3-state Potts model on the trillium lattice, with J₁, J₂, J₃, J₄ and J₅

The infinite trillium lattice has sites (2,1,−1), (0,0,0), (−1,2,1), (1,−1,2), repeated with periods (4,0,0), (0,4,0) and (0,0,4), with metric R² = x² + y² + z². Each site has one of 3 colours s, and H = Σ J δ(sᵢ, sⱼ), counting each pair once, with couplings labelled by symmetry class.

class | R² | example | pairs per site
1 | 6 | (2,1,−1) to (0,0,0) | 3
2 | 14 | (0,0,0) to (3,2,1) | 6
3 | 16 | (0,0,0) to (4,0,0) | 3
4 | 22 | (0,0,0) to (−3,3,2) | 3
5 | 30 | (0,0,0) to (−5,2,1) | 6

Bound the ground-state energy per site, E₀, for (J₁, J₂, J₃, J₄, J₅) = (4, −1, 1, −1, 1), (4, −2, −2, 2, −1), (4, −2, −2, 1, −1) and (5, 1, 3, 1, 1).

With spatial averages P = ⟨δ(sᵢ, sⱼ)⟩, the energy per site is E = 3J₁P₁ + 6J₂P₂ + 3J₃P₃ + 3J₄P₄ + 6J₅P₅. An inequality that holds in every state of a small cluster can be averaged over all the cluster's symmetry images. That makes it a linear constraint on these moments in any configuration, periodic or not. Below, a, b, c, … are the values on a cluster's sites, in order, and brackets give the classes of their pairs. Each step adds a constraint that the last optimum violates, and minimizes E again. The steps were picked from a wider search, with the final certificate known.

For (4, −1, 1, −1, 1), E = 12P₁ − 6P₂ + 3P₃ − 3P₄ + 6P₅. Term by term, E ≥ −9 at the moments (P₁, P₂, P₃, P₄, P₅) = (0, 1, 0, 1, 0).
On the triangle a (2,−3,−1), b (0,0,0), c (3,2,1) [ab, bc in class 2; ac in 5], weights 1, −1, 1 give ⟨Σ N²⟩ = 3 − 4P₂ + 2P₅ ≥ 1, or L₁ = 1 − 2P₂ + P₅ ≥ 0. Here N is the total weight of the sites of one colour, and 3 integers with a given sum have the least Σ N² when as equal as possible. It was −1 at the last optimum; now linear programming gives E ≥ −6 at (0, 1/2, 0, 1, 0).
On the triangle a (0,0,0), b (4,0,0), c (2,−3,3) [ab in 3; ac, bc in 4], weights 1, 1, −1 give ⟨Σ N²⟩ = 3 + 2P₃ − 4P₄ ≥ 1, or L₂ = 1 + P₃ − 2P₄ ≥ 0. It was −1; now E ≥ −9/2 at (0, 1/2, 0, 1/2, 0).
On the tetrahedron a (0,0,0), b (3,2,1), c (1,3,2), d (2,1,3) [bc, bd, cd in 1; ab, ac, ad in 2], weights −1, 1, 1, 1 give ⟨Σ N²⟩ = 4 + 6P₁ − 6P₂ ≥ 1+1, or L₃ = 1 + 3P₁ − 3P₂ ≥ 0. It was −1/2; now E ≥ −7/2 at (0, 1/3, 0, 1/2, 0).
On the tetrahedron a (0,0,0), b (4,0,0), c (−1,−2,1), d (1,−1,2) [ac, ad, cd in 1; bd in 2; ab in 3; bc in 5], unit weights give ⟨Σ N²⟩ = 4 + 6P₁ + 2P₂ + 2P₃ + 2P₅ ≥ 4+1+1, or L₄ = −1 + 3P₁ + P₂ + P₃ + P₅ ≥ 0. It was −2/3; now E ≥ −5/2 at (0, 1/3, 2/3, 5/6, 0).
On the tetrahedron a (0,0,0), b (4,0,0), c (−1,−2,1), d (2,−3,3) [ac in 1; cd in 2; ab in 3; ad, bd in 4; bc in 5], weights 1, 1, 1, −1 give ⟨Σ N²⟩ = 4 + 2P₁ − 2P₂ + 2P₃ − 4P₄ + 2P₅ ≥ 1+1, or L₅ = 1 + P₁ − P₂ + P₃ − 2P₄ + P₅ ≥ 0. It was −1/3; now E ≥ −2 at (0, 1/3, 2/3, 2/3, 0).
The certificate is E + 2 = 2L₃ + (3/2)L₄ + (3/2)L₅ + 3P₅, in which no term is negative. From above, a search of periodic cells suggests colour 1 where z ≡ 0 mod 3; colour 2 for 1; otherwise colour 3 (12-site cell). Per cell 0 of 36, 24 of 72, 24 of 36, 24 of 36 and 0 of 72 pairs are alike, which matches the optimum, so E₀ = −2.
Relative to the ordering energy (a uniformly random configuration’s energy minus this one’s), 4 + 2 = 6, the gap went 117%, 67%, 42%, 25%, 8.3%, 0, and dropping one constraint reopens it to 17% (L₃), 17% (L₄) or 8.3% (L₅). For general couplings the multipliers are J₃ + J₄ − 2J₂ on L₃, (6J₃ + 3J₄)/2 on L₄, −3J₄/2 on L₅, 3J₁ + 6J₂ − 12J₃ − 6J₄ on P₁ and 6J₅ − 3J₃ on P₅. Varying J₄ alone, the proof holds for −2 ≤ J₄ ≤ −1.

For (4, −2, −2, 2, −1), E = 12P₁ − 12P₂ − 6P₃ + 6P₄ − 6P₅. With L₁ to L₅, E ≥ −16 at (0, 1/3, 1, 0, 1).
On (1,3,−2), (0,0,0), (4,0,0) [ab in 2; bc in 3; ac in 4], weights 1, −1, 1 give ⟨Σ N²⟩ = 3 − 2P₂ − 2P₃ + 2P₄ ≥ 1, or L₆ = 1 − P₂ − P₃ + P₄ ≥ 0. It was −1/3; now E ≥ −14 at (0, 1/3, 1, 1/3, 1).
On (0,0,0), (4,0,0), (−1,−2,1) [ac in 1; ab in 3; bc in 5], weights 1, −1, 1 give ⟨Σ N²⟩ = 3 + 2P₁ − 2P₃ − 2P₅ ≥ 1, or L₇ = 1 + P₁ − P₃ − P₅ ≥ 0. It was −1; now E ≥ −12 at (1/3, 2/3, 1/3, 0, 1).
On the tetrahedron a (−2,1,−1), b (0,0,0), c (3,2,1), d (1,−1,2) [ab, bd in 1; bc, cd in 2; ad in 4; ac in 5], weights 1, 1, −1, 1 give ⟨Σ N²⟩ = 4 + 4P₁ − 4P₂ + 2P₄ − 2P₅ ≥ 1+1, or L₈ = 1 + 2P₁ − 2P₂ + P₄ − P₅ ≥ 0. It was −2/3; now E ≥ −10 at (0, 1/3, 2/3, 0, 1/3).
On the tetrahedron a (1,−1,−2), b (0,0,0), c (4,0,0), d (−1,2,1) [ab, bd in 1; ac in 2; bc in 3; ad in 4; cd in 5], weights 1, 1, −1, 1 give ⟨Σ N²⟩ = 4 + 4P₁ − 2P₂ − 2P₃ + 2P₄ − 2P₅ ≥ 1+1, or L₉ = 1 + 2P₁ − P₂ − P₃ + P₄ − P₅ ≥ 0. It was −1/3, but (1/3, 2/3, 2/3, 1/3, 2/3) still reaches −10.
On a (1,−1,−2), b (1,3,−2), c (0,0,0), d (4,0,0), e (−1,2,1) [ac, ce in 1; ad, bc, be in 2; ab, cd in 3; ae, bd in 4; de in 5], weights 1, −1, 1, −1, 1 give ⟨Σ N²⟩ = 5 + 4P₁ − 6P₂ − 4P₃ + 4P₄ − 2P₅ ≥ 1, or L₁₀ = 2 + 2P₁ − 3P₂ − 2P₃ + 2P₄ − P₅ ≥ 0. It was −2/3; now E ≥ −26/3 at (1/9, 4/9, 4/9, 1/3, 2/3).
On a (0,0,0), b (4,0,0), c (−1,−2,1), d (1,−1,2), e (1,3,2) [ac, ad, cd in 1; ae, bd in 2; ab, de in 3; be in 4; bc, ce in 5], weights 1, −1, 1, 1, −1 give ⟨Σ N²⟩ = 5 + 6P₁ − 4P₂ − 4P₃ + 2P₄ − 4P₅ ≥ 1, or L₁₁ = 2 + 3P₁ − 2P₂ − 2P₃ + P₄ − 2P₅ ≥ 0. It was −4/9; now E ≥ −8 at (0, 1/3, 1/3, 0, 1/3).
The certificate is E + 8 = (1/2)L₃ + (3/2)L₈ + (3/2)L₁₀ + (3/2)L₁₁. Take colour 1 where 2x + y + z ≡ 0, 5, 7 mod 8; otherwise colour 2 (8-site cell). Per cell 8 of 24, 32 of 48, 8 of 24, 8 of 24 and 32 of 48 pairs are alike, and the moments are (1/3, 2/3, 1/3, 1/3, 2/3), so E₀ = −8.
Relative to the ordering energy, −2 + 8 = 6, the gap went 133%, 100%, 67%, 33%, 33%, 11%, 0, and dropping one constraint reopens it to 6.7% (L₃), 11% (L₈), 11% (L₁₀) or 11% (L₁₁). The simpler choice of colour 1 everywhere has moments (1, 1, 1, 1, 1), so the certificate's nonzero terms are L₃ = 1 and L₈ = 1, and it lies (1/2)·1 + (3/2)·1 = 2 above the lower bound.

For (4, −2, −2, 1, −1), E = 12P₁ − 12P₂ − 6P₃ + 3P₄ − 6P₅. With L₁ to L₁₁, E ≥ −10 at (2/3, 1, 1/3, 2/3, 1).
On (0,0,0), (3,2,1), (1,3,2) [bc in 1; ab, ac in 2], weights −1, 1, 1 give ⟨Σ N²⟩ = 3 + 2P₁ − 4P₂ ≥ 1, or L₁₂ = 1 + P₁ − 2P₂ ≥ 0. It was −1/3; now E ≥ −9 at (1/3, 2/3, 1, 1, 1/3).
The certificate is E + 9 = 3L₁₁ + 3L₁₂. Take colour 1 everywhere. Per cell 12 of 12, 24 of 24, 12 of 12, 12 of 12 and 24 of 24 pairs are alike, and the moments are (1, 1, 1, 1, 1), so E₀ = −9.
Relative to the ordering energy, −3 + 9 = 6, the gap went 17%, 0, and dropping one constraint reopens it to 22% (L₁₁) or 17% (L₁₂).

For (5, 1, 3, 1, 1), E = 15P₁ + 6P₂ + 9P₃ + 3P₄ + 6P₅. With L₁ to L₁₂, E ≥ 5 at (1/3, 0, 0, 0, 0).
On the tetrahedron a (0,0,0), b (4,0,0), c (−1,−2,1), d (−1,2,1) [ac, ad in 1; ab, cd in 3; bc, bd in 5], unit weights give ⟨Σ N²⟩ = 4 + 4P₁ + 4P₃ + 4P₅ ≥ 4+1+1, or L₁₃ = −1 + 2P₁ + 2P₃ + 2P₅ ≥ 0. It was −1/3; now E ≥ 21/4 at (1/4, 0, 0, 0, 1/4).
On the tetrahedron a (0,0,0), b (4,0,0), c (3,−2,1), d (2,1,3) [bc in 1; ac, ad, bd, cd in 2; ab in 3], unit weights give ⟨Σ N²⟩ = 4 + 2P₁ + 8P₂ + 2P₃ ≥ 4+1+1, or L₁₄ = −1 + P₁ + 4P₂ + P₃ ≥ 0. It was −3/4; now E ≥ 39/7 at (1/7, 3/14, 0, 0, 5/14).
On the tetrahedron a (2,1,−1), b (0,0,0), c (4,0,0), d (3,2,1) [ab, ac, ad, cd in 1; bd in 2; bc in 3], unit weights give ⟨Σ N²⟩ = 4 + 8P₁ + 2P₂ + 2P₃ ≥ 4+1+1, or L₁₅ = −1 + 4P₁ + P₂ + P₃ ≥ 0. It was −3/14; now E ≥ 6 at (1/6, 1/6, 1/6, 0, 1/6).
On the tetrahedron a (1,−1,−2), b (0,0,0), c (−1,2,1), d (3,2,1) [ab, bc in 1; bd in 2; cd in 3; ac, ad in 4], unit weights give ⟨Σ N²⟩ = 4 + 4P₁ + 2P₂ + 2P₃ + 4P₄ ≥ 4+1+1, or L₁₆ = −1 + 2P₁ + P₂ + P₃ + 2P₄ ≥ 0. It was −1/3; now E ≥ 13/2 at (1/6, 1/6, 1/6, 1/6, 1/6).
On a (1,−1,−2), b (−2,1,−1), c (2,1,−1), d (0,0,0), e (−1,−2,1), f (−1,2,1), g (1,−1,2) [ac, ad, bd, bf, cd, de, df, dg, eg in 1; ab, ae, be, cf, cg, fg in 2; ag, bc, ef in 3; af, bg, ce in 4], unit weights give ⟨Σ N²⟩ = 7 + 18P₁ + 12P₂ + 6P₃ + 6P₄ ≥ 9+4+4, or L₁₇ = −5 + 9P₁ + 6P₂ + 3P₃ + 3P₄ ≥ 0. It was −3/2; now E ≥ 8 at (1/18, 7/18, 7/18, 1/3, 1/18).
The certificate is E − 8 = 3L₁₃ + L₁₇. Take colour 1 where 3x + 3y + 4z ≡ 0, 1, 3, 4, 7, 21 mod 24; colour 2 for 13, 16, 17, 19, 20, 23; otherwise colour 3 (24-site cell). Per cell 12 of 72, 60 of 144, 0 of 72, 24 of 72 and 48 of 144 pairs are alike, and the moments are (1/6, 5/12, 0, 1/3, 1/3), so E₀ = 8.
Relative to the ordering energy, 13 − 8 = 5, the gap went 60%, 55%, 49%, 40%, 30%, 0, and dropping one constraint reopens it to 40% (L₁₃) or 30% (L₁₇). The simpler choice of colour 1 where x + y − z ≡ 0 mod 3; colour 2 for 2; otherwise colour 3 (12-site cell) has moments (1/4, 1/2, 0, 0, 1/4), so the certificate's nonzero term is L₁₇ = 1/4, and it lies 1/4 above the lower bound.

The searches whose results were kept took 0.08 s, with candidate clusters and inequalities already listed.